Cluster expansion of a lattice gas on the close-packed bilayer: how to share the energy among clusters

The infinite close-packed bilayer consists of the integer points (x, y, z) with z = 0 or 1 and x − y ≡ z mod 3, with metric R² = x² + xy + y² + 2z². Each site has an occupation n = 0 or 1, and H = Σ V nᵢnⱼ + Σ W nᵢnⱼnₖ − Σ μ nᵢ, counting each pair once, with couplings labelled by symmetry class. W acts on every image of the equilateral triangle (0,0,0), (1,1,0), (−1,2,0) (1 per site).

class | R² | example | pairs per site
1 | 3 | (0,0,0) to (1,1,0), Δz = 0 | 3
1′ | 3 | (0,0,0) to (1,0,1), Δz = ±1 | 3/2
2 | 6 | (0,0,0) to (0,2,1) | 3/2

Bound the ground-state energy per site, E₀, for (V₁, V₁′, V₂, W, μ) = (3, 1, 2, 1, 18), (10, 4, −8, −2, 7) and (5, 3, 1, 2, 37).

With spatial averages θ = ⟨n⟩, P = ⟨nᵢnⱼ⟩ and T = ⟨nᵢnⱼnₖ⟩, the energy per site is E = 3V₁P₁ + (3/2)V₁′P₁′ + (3/2)V₂P₂ + WT − μθ. If a cluster's energy ε averages to E over its symmetry images, then E₀ ≥ min ε. Equal shares divide each coefficient by the number of such terms in the cluster. Optimized shares, from a linear program, move weight between terms that are congruent under the lattice's symmetries. Consistent marginals also allow differences of congruent products that are not in H, which average to zero too. Every bound is checked exactly on all states. The clusters need not be nested, and a site's letter also stands for its value.

sites | cluster | terms in θ, P₁, P₁′, P₂, T | states up to symmetry
6 | a (0,0,0), b (1,1,0), c (−1,2,0), d (1,0,1), e (−1,1,1), f (0,2,1) | 6, 6, 6, 3, 2 | 13
7 | a (1,−2,0), b (2,−1,0), c (0,0,0), d (3,0,0), e (1,1,0), f (−1,2,0), g (1,0,1) | 7, 9, 3, 3, 3 | 40
8 | a (2,−1,0), b (0,0,0), c (3,0,0), d (1,1,0), e (0,−1,1), f (−2,0,1), g (1,0,1), k (−1,1,1) | 8, 10, 5, 4, 2 | 88
10 | a (2,−1,0), b (0,0,0), c (3,0,0), d (1,1,0), e (−1,2,0), f (2,2,0), g (0,3,0), k (1,0,1), l (2,1,1), m (0,2,1) | 10, 15, 9, 6, 3 | 208
12 | a (2,−1,0), b (0,0,0), c (−2,1,0), d (1,1,0), e (−1,2,0), f (0,3,0), g (0,−1,1), k (1,0,1), l (−1,1,1), m (2,1,1), o (0,2,1), p (−2,3,1) | 12, 18, 12, 9, 2 | 430

The 7-site cluster can be checked by hand. The table below lists its states up to symmetry, with their sums of the terms in θ, P₁, P₁′, P₂, T, and their energies.
For (3, 1, 2, 1, 18), equal shares for (θ, P₁, P₁′, P₂, T) are (−18/7, 1, 1/2, 1, 1/3), which gives ε₁ ≥ −58/7. Adding −(3/7)g + (31/42)(a + d + f) − (25/42)(b + c + e) − (1/6)(ab + ac + bd + cf + de + ef) + (1/3)(bc + be + ce), which averages to 0, gives ε₁′ ≥ −7.
For (10, 4, −8, −2, 7), equal shares are (−1, 10/3, 2, −4, −2/3), which gives ε₂ ≥ −16. Adding (33/4)g + (a + d + f) − (15/4)(b + c + e) − (17/24)(ab + ac + bd + cf + de + ef) + (17/12)(bc + be + ce), which averages to 0, gives ε₂′ ≥ −19/4.
For (5, 3, 1, 2, 37), equal shares are (−37/7, 5/3, 3/2, 1/2, 2/3), which gives ε₃ ≥ −422/21. Adding (9/7)g + (13/21)(a + d + f) − (22/21)(b + c + e) + (1/2)(ab + ac + bd + cf + de + ef) − (bc + be + ce), which averages to 0, gives ε₃′ ≥ −17.

abcdefg | sums of its terms | 42ε₁ | 6ε₁′ | 3ε₂ | 24ε₂′ | 42ε₃ | 6ε₃′
0000000 | 0, 0, 0, 0, 0 | 0 | 0 | 0 | 0 | 0 | 0
0000001 | 1, 0, 0, 0, 0 | −108 | −18 | −3 | 174 | −222 | −24
0000010 | 1, 0, 0, 0, 0 | −108 | −11 | −3 | 0 | −222 | −28
0000011 | 2, 0, 0, 1, 0 | −174 | −23 | −18 | 78 | −423 | −49
0000100 | 1, 0, 0, 0, 0 | −108 | −19 | −3 | −114 | −222 | −38
0000101 | 2, 0, 1, 0, 0 | −195 | −34 | 0 | 108 | −381 | −53
0000110 | 2, 1, 0, 0, 0 | −174 | −25 | 4 | −51 | −374 | −53
0000111 | 3, 1, 1, 1, 0 | −219 | −34 | −5 | 75 | −512 | −65
0001010 | 2, 0, 0, 0, 0 | −216 | −22 | −6 | 0 | −444 | −56
0001011 | 3, 0, 0, 2, 0 | −240 | −28 | −33 | −18 | −624 | −74
0001110 | 3, 2, 0, 0, 0 | −240 | −31 | 11 | 12 | −526 | −68
0001111 | 4, 2, 1, 2, 0 | −243 | −34 | −10 | 42 | −643 | −77
0010100 | 2, 1, 0, 0, 0 | −174 | −30 | 4 | −114 | −374 | −72
0010101 | 3, 1, 2, 0, 0 | −240 | −42 | 13 | 156 | −470 | −78
0010110 | 3, 3, 0, 0, 1 | −184 | −29 | 19 | −4 | −428 | −70
0010111 | 4, 3, 2, 1, 1 | −208 | −35 | 16 | 170 | −503 | −73
0011000 | 2, 0, 0, 0, 0 | −216 | −30 | −6 | −114 | −444 | −66
0011001 | 3, 0, 1, 1, 0 | −261 | −39 | −15 | 12 | −582 | −78
0011010 | 3, 1, 0, 0, 0 | −282 | −36 | 1 | −51 | −596 | −81
0011011 | 4, 1, 1, 2, 0 | −285 | −39 | −20 | −21 | −713 | −90
0011100 | 3, 2, 0, 0, 0 | −240 | −36 | 11 | −51 | −526 | −87
0011101 | 4, 2, 2, 1, 0 | −264 | −42 | 8 | 123 | −601 | −90
0011110 | 4, 4, 0, 0, 1 | −250 | −35 | 26 | 59 | −580 | −85
0011111 | 5, 4, 2, 2, 1 | −232 | −35 | 11 | 137 | −634 | −85
0110100 | 3, 3, 0, 0, 0 | −198 | −33 | 21 | 0 | −456 | −102
0110101 | 4, 3, 3, 0, 0 | −243 | −42 | 36 | 318 | −489 | −99
0110110 | 4, 5, 0, 0, 1 | −208 | −32 | 36 | 110 | −510 | −100
0110111 | 5, 5, 3, 1, 1 | −211 | −35 | 39 | 332 | −522 | −94
0111010 | 4, 3, 0, 0, 0 | −306 | −42 | 18 | 12 | −678 | −102
0111011 | 5, 3, 2, 2, 0 | −288 | −42 | 3 | 90 | −732 | −102
0111110 | 5, 7, 0, 0, 2 | −218 | −31 | 51 | 220 | −564 | −98
0111111 | 6, 7, 3, 2, 2 | −179 | −28 | 42 | 346 | −555 | −89
1001010 | 3, 0, 0, 0, 0 | −324 | −33 | −9 | 0 | −666 | −84
1001011 | 4, 0, 0, 3, 0 | −306 | −33 | −48 | −114 | −825 | −99
1001110 | 4, 2, 0, 0, 0 | −348 | −42 | 8 | 12 | −748 | −96
1001111 | 5, 2, 1, 3, 0 | −309 | −39 | −25 | −54 | −844 | −102
1011110 | 5, 5, 0, 0, 1 | −316 | −41 | 33 | 122 | −732 | −100
1011111 | 6, 5, 2, 3, 1 | −256 | −35 | 6 | 104 | −765 | −97
1111110 | 6, 9, 0, 0, 3 | −228 | −30 | 66 | 330 | −618 | −96
1111111 | 7, 9, 3, 3, 3 | −147 | −21 | 45 | 360 | −588 | −84

For (3, 1, 2, 1, 18), take particles only where x + y + z ≡ 0 mod 2 (4-site cell). Its moments (θ, P₁, P₁′, P₂, T) are (1/2, 1/6, 1/3, 0, 0), so E₀ ≤ −7. The table gives a lowest state of each cluster under equal shares, and its lower bounds. Gaps, in brackets, are relative to the ordering energy (a uniformly random configuration’s energy minus this one’s), −11/2 + 7 = 3/2. An entry “same” repeats the bound to its left.

sites | lowest state | equal | optimized | marginals
6 | 011011 | −29/4 (17%) | same | same
7 | 1001110 | −58/7 (86%) | −7 | same
8 | 00111110 | −15/2 (33%) | −85/12 (5.6%) | −7
10 | 1110111001 | −23/3 (44%) | −7 | same
12 | 011101110101 | −23/3 (44%) | −7 | same

So E₀ = −7. On 7 sites equal shares pick 1001110, which, averaged over the cluster's symmetries, gives ⟨a⟩ = 1 but ⟨g⟩ = 0, although these are congruent. On 8 sites optimized shares still allow 00111001 (1/9), 00111100 (1/18), 01011110 (2/9), 01100110 (1/18), 01111001 (4/9) and 01111110 (1/9), which give ⟨adg⟩ = 2/9 but ⟨abg⟩ = 1/6.

For (10, 4, −8, −2, 7), take particles only at (0,0,0), (0,2,1), with periods (2,2,0), (−2,4,0) (8-site cell). Its moments are (1/4, 0, 0, 1/4, 0), so E₀ ≤ −19/4. Gaps, in brackets, are relative to the ordering energy, 9/4 + 19/4 = 7. Consistent marginals gain nothing over optimized shares on these clusters.

sites | lowest state | equal | optimized
6 | 001100 | −19/3 (23%) | same
7 | 1001011 | −16 (161%) | −19/4
8 | 01100110 | −83/10 (51%) | −19/4
10 | 0010100100 | −61/10 (19%) | −19/4
12 | 101001100101 | −23/2 (96%) | −19/4

So E₀ = −19/4. On 7 sites equal shares pick 1001011, which gives ⟨b⟩ = 0 but ⟨g⟩ = 1.

For (5, 3, 1, 2, 37), take vacancies only where x ≡ 0 mod 3 (6-site cell). Its moments are (2/3, 1/3, 4/9, 4/9, 0), so E₀ ≤ −17. Gaps, in brackets, are relative to the ordering energy, −13 + 17 = 4. Consistent marginals gain nothing over optimized shares on these clusters.

sites | lowest state | equal | optimized
6 | 011110 | −103/6 (4.2%) | same
7 | 1001111 | −422/21 (77%) | −17
8 | 01111110 | −183/10 (33%) | −17
10 | 1110111111 | −99/5 (70%) | −17
12 | 101011110101 | −233/12 (60%) | −17

So E₀ = −17.

The linear programs for the two largest clusters took 0.1 s on 10 sites and 0.2 s on 12 sites.